A Delsarte–Yudin test of a cyclic code of length 26 and dimension 6 over GF(3) as a ground state of 1/(r² + 1)² on S⁵¹

N = 729 classical particles lie on the unit sphere in ℝ⁵², and r is the chord between two. The energy E sums 1/(r² + 1)² over all 265356 pairs, and E₀ is its minimum. The candidate is the sequences of length 26 over GF(3) that obey the linear recurrence with characteristic polynomial z⁶ + 2z⁵ + z⁴ + z³ + 2, with each symbol replaced by a vertex of an equilateral triangle centred at 0 and the whole vector normalized.

Bounds are rounded outwards (lower ones down, upper ones up). Unlike other decimals, differences from a bound (also as percentages) use its printed value, and shares of the slack are rounded so that they add up.

Words that differ in w places have the inner product 1 − (3/52)w. The code is linear, and listing it gives each word's partners as 312 at w = 15, 260 at w = 18, 156 at w = 21.

With t = x·y = 1 − r²/2, a pair has f(t) = 1/(3 − 2t)². The zonal polynomials of S⁵¹ are P₁ = t, P₂ = (52t² − 1)/51, P₃ = (18t³ − t)/17, P₄ = (1008t⁴ − 108t² + 1)/901, P₅ = (3248t⁵ − 560t³ + 15t)/2703, … Decimals are calculated from unrounded values, and then rounded.
t | partners n | f | P₂ | P₃ | P₄ | P₅
−11/52 | 156 | 676/7921 | 23/884 | 2893/1195168 | −0.0020138 | 0.00027824
−1/26 | 260 | 169/1600 | −4/221 | 329/149396 | 0.00093501 | −0.00020175
7/52 | 312 | 676/5041 | −1/884 | −6377/1195168 | −0.00069489 | 0.00029476
So E/N = ½ Σ n f = 41.30764. The candidate's structure factors S_k = 1 + Σ n P_k are S₁ = 0, S₂ = 0, S₃ = 6561/22984, S₄ = 25515/35828, S₅ = 1.0829, so it's a 2-design. Any configuration's S_k are sums of squares, and for h = Σ c_k P_k,
2E/N = 729c₀ − h(1) + Σ n (f − h) + Σ_(k≥1) c_k S_k.
A bound needs h ≤ f and c₁, c₂, … ≥ 0.

Interpolating f at its own −11/52, −11/52, −1/26, −1/26, 7/52, 7/52 gives Newton coefficients 676/7921, 70304/704969, 0.1008795, 0.0890089, 0.08453082, 0.07607528, and h = 0.1140795 + 0.1558636 P₁ + 0.1570771 P₂ + 0.1371927 P₃ + 0.1004039 P₄ + 0.06331018 P₅. It proves E₀/N ≥ 41.2180, and misses the candidate by (c₃S₃ + c₄S₄ + c₅S₅)/2 ≈ 0.0896.

In an ideal 3-design, the 728 partners would have Σt = −1, Σt² = 677/52, Σt³ = −1. Gauss quadrature puts them at the roots of 35152t² + 2652t − 625, that is at −0.1763, 0.1009, with weights 268.52, 459.48. Let h touch f nearby. The divided differences of f at −1/6, −1/6, 1/10, 1/10 are
order 0: 9/100, 9/100, 25/196, 25/196
order 1: 27/250, 69/490, 125/686
order 2: 603/4900, 213/1372
order 3: 207/1715
Newton's products expand as
t + 1/6 = 1/6 + P₁
(t + 1/6)² = 11/234 + (1/3) P₁ + (51/52) P₂
(t + 1/6)²(t − 1/10) = 1/585 + (1/20) P₁ + (119/520) P₂ + (17/18) P₃
So h = 39099/343000 + (6648/42875) P₁ + (2907/19600) P₂ + (391/3430) P₃. The slack f − h = (9/6860)(t + 1/6)²(t − 1/10)²(173 − 92t)/(3/2 − t)² is nonnegative on [−1, 1). Hence E₀/N ≥ (729c₀ − h(1))/2 = (729 × 39099/343000 − 7439/14000)/2, and
41.2841 ≤ E₀/N ≤ 41.3077.

These bounds differ by 0.0236, which is 11% of the 0.219 saved over random positions. Of the slack, 5.6% comes from t = −11/52, 17.0% from t = −1/26, 8.2% from t = 7/52 and 69.2% from S₃.

Lower degrees give 40.37 (degree 1, contacts at −0.001) and 40.87 (degree 2, contacts at −1, 0.017).